Zero-point energy of ³²S¹⁹F⁺ from local energies

The ³Σ⁻ state of ³²S¹⁹F⁺, not rotating and with electron spin ignored, is modelled in cm⁻¹ on the whole line by

H = −6.238 d²/dx² + V, V = 41930y² + 700y³ + 1200y⁴, y = 1 − e⁻ˣ < 1.

Here x = 2.1(r − 1.512) for a bond length r in Å, and the reduced mass 11.917 u gives the kinetic coefficient K = 6.238. V was fitted to CCSD(T)/def2-TZVPP energies from 1.33 to 1.82 Å (rms error 2 cm⁻¹ about its unrounded minimum) and made to keep a single well outside that range; the rounded numbers define H.

Enclose the lowest eigenvalue E₀, and test the spectroscopic formulas for ³²S¹⁹F⁺ against it. All claims are about this model, not about experiment.

Bounds, including any figure marked "at least", are rounded outwards (lower ones down, upper ones up). Slacks and percentages come from the printed numbers.

Expanding, V = 41930(x² − 0.9833x³ + 0.5869x⁴ + …). Perturbation theory then gives levels Y₀₀ + ωₑ(v + ½) − ωₑxₑ(v + ½)², with ωₑ = 2√(6.238·41930) = 1022.857449, ωₑxₑ = 5.817260 and Dunham's constant Y₀₀ = 0.053549.

A Morse curve D(y − η)² has levels (2v + 1)√(KD)(1 − η) − K(v + ½)². With D = 41846 and η = −7×10⁻⁵, V minus that curve is about −0.000205 − 5.858y + 84y² + 700y³ + 1200y⁴, which is at least −0.09 (lowest at y = 0.026). So

E₀ ≥ √(6.238·41846)·1.00007 − 6.238/4 − 0.09 ≥ 509.30.

For A = d/dx + W(y), H = K A†A + U with U = V − KW² + K(1 − y)dW/dy, so E₀ ≥ min U. A linear W repeats the Morse comparison. A term wy² in W would cancel the 700y³ at w ≈ 0.684, and keeps U bounded below for |w| < √(1200/6.238) = 13.9. Take

W = −0.49166 + 81.996y + 0.683y²,
U ≈ 509.9831 − 0.01056y − 14.55y² + 1.303y³ + 1197y⁴.

U has minima 509.9391 at y = −0.078 and 509.9387 at y = 0.078, so E₀ ≥ 509.938. That removes 88% of the Morse bound's slack. It is still 0.089 under the best upper bound below, 510.027390. In an uncertified grid solution the discarded K⟨A†A⟩ accounts for 4.3×10⁻⁵ cm⁻¹, and the rest is the mean of U above the bound.

From above, take φ = exp(−81.51x − 82e⁻ˣ). Integrating by parts, 164⟨yⁿ⁺¹⟩ = (0.98 − n)⟨yⁿ⟩ + n⟨yⁿ⁻¹⟩, so ⟨y⟩ = 0.005976, ⟨y²⟩ = 0.00609683224, ⟨y³⟩ = 3.4954×10⁻⁵ and ⟨y⁴⟩ = 0.000111097. The kinetic energy is 6.238·81.51/2, and

E₀ ≤ ⟨H⟩ ≈ 254.229690 + 255.640176 + 0.024468 + 0.133316, at most 510.02765.

The local energy Hφ/φ ≈ 510.02 − 10.23y − 14.31y² + 700y³ + 1200y⁴ has variance σ² = 0.65848. Also V ≥ 41800y², which puts E₁ above 1517. Temple's inequality, E₀ ≥ ⟨H⟩ − σ²/(E₁ − ⟨H⟩), then lowers ⟨H⟩ by 0.65848/(1517 − 510.02765) ≈ 0.000654, to E₀ ≥ 510.02699.

Now multiply φ by a polynomial F(y). Any positive ψ gives Barta's bound E₀ ≥ min Hψ/ψ, which is the factorization with W = −ψ′/ψ; a linear program chooses F for it. Temple's bound uses the F of lowest energy (Ritz's). Each slack is the distance below 510.027390, relative to the anharmonic shift |E₀ − ωₑ/2| = 1.40.

degree ≤ | Barta | slack | Temple | slack | Ritz (upper) | time
0 | 497.0 | 931% | 510.02699 | 0.029% | 510.02765 | 200 ms
2 | 509.45 | 41% | 510.02697 | 0.030% | 510.02761 | 400 ms
4 | 509.88 | 11% | 510.027386 | 0.00029% | 510.027390 | 500 ms
6 | 510.0248 | 0.19% | 510.027389 | 7.1×10⁻⁵% | 510.027390 | 700 ms
8 | 510.02725 | 0.010% | 510.027389 | 7.1×10⁻⁵% | 510.027390 | 1.4 s

Barta's certificate for degree ≤ 6 is F = 1 + 0.0018417y − 0.00052y² − 0.2238y³ − 0.462y⁴ − 0.336y⁵ + 0.021y⁶. Its local energy dips to 510.02510 at y = −0.158, 510.02484 at y = −0.015 and 510.02488 at y = 0.114, while φ has an rms width of 0.078 in y. Sturm's theorem shows that neither F nor (H − 510.0248)(Fφ)/φ has a root with y ≤ 1.

Barta's bound passes Temple's for φ alone at degree 8. For ³²S¹⁹F⁺ the best enclosure is 510.027389 ≤ E₀ ≤ 510.027390 cm⁻¹. Hence ωₑ/2 = 511.43 is too high by at least 1.4, ωₑ/2 − ωₑxₑ/4 = 509.9744 is too low by at least 0.052 and ωₑ/2 − ωₑxₑ/4 + Y₀₀ = 510.027959 is too high by at least 0.00056.

Gaps and ratios use the printed bounds unless stated. Intermediate decimals and uncertified values are each rounded from full precision. The final lower bound is the table's at degree 6, and the worked certificates are lower rungs.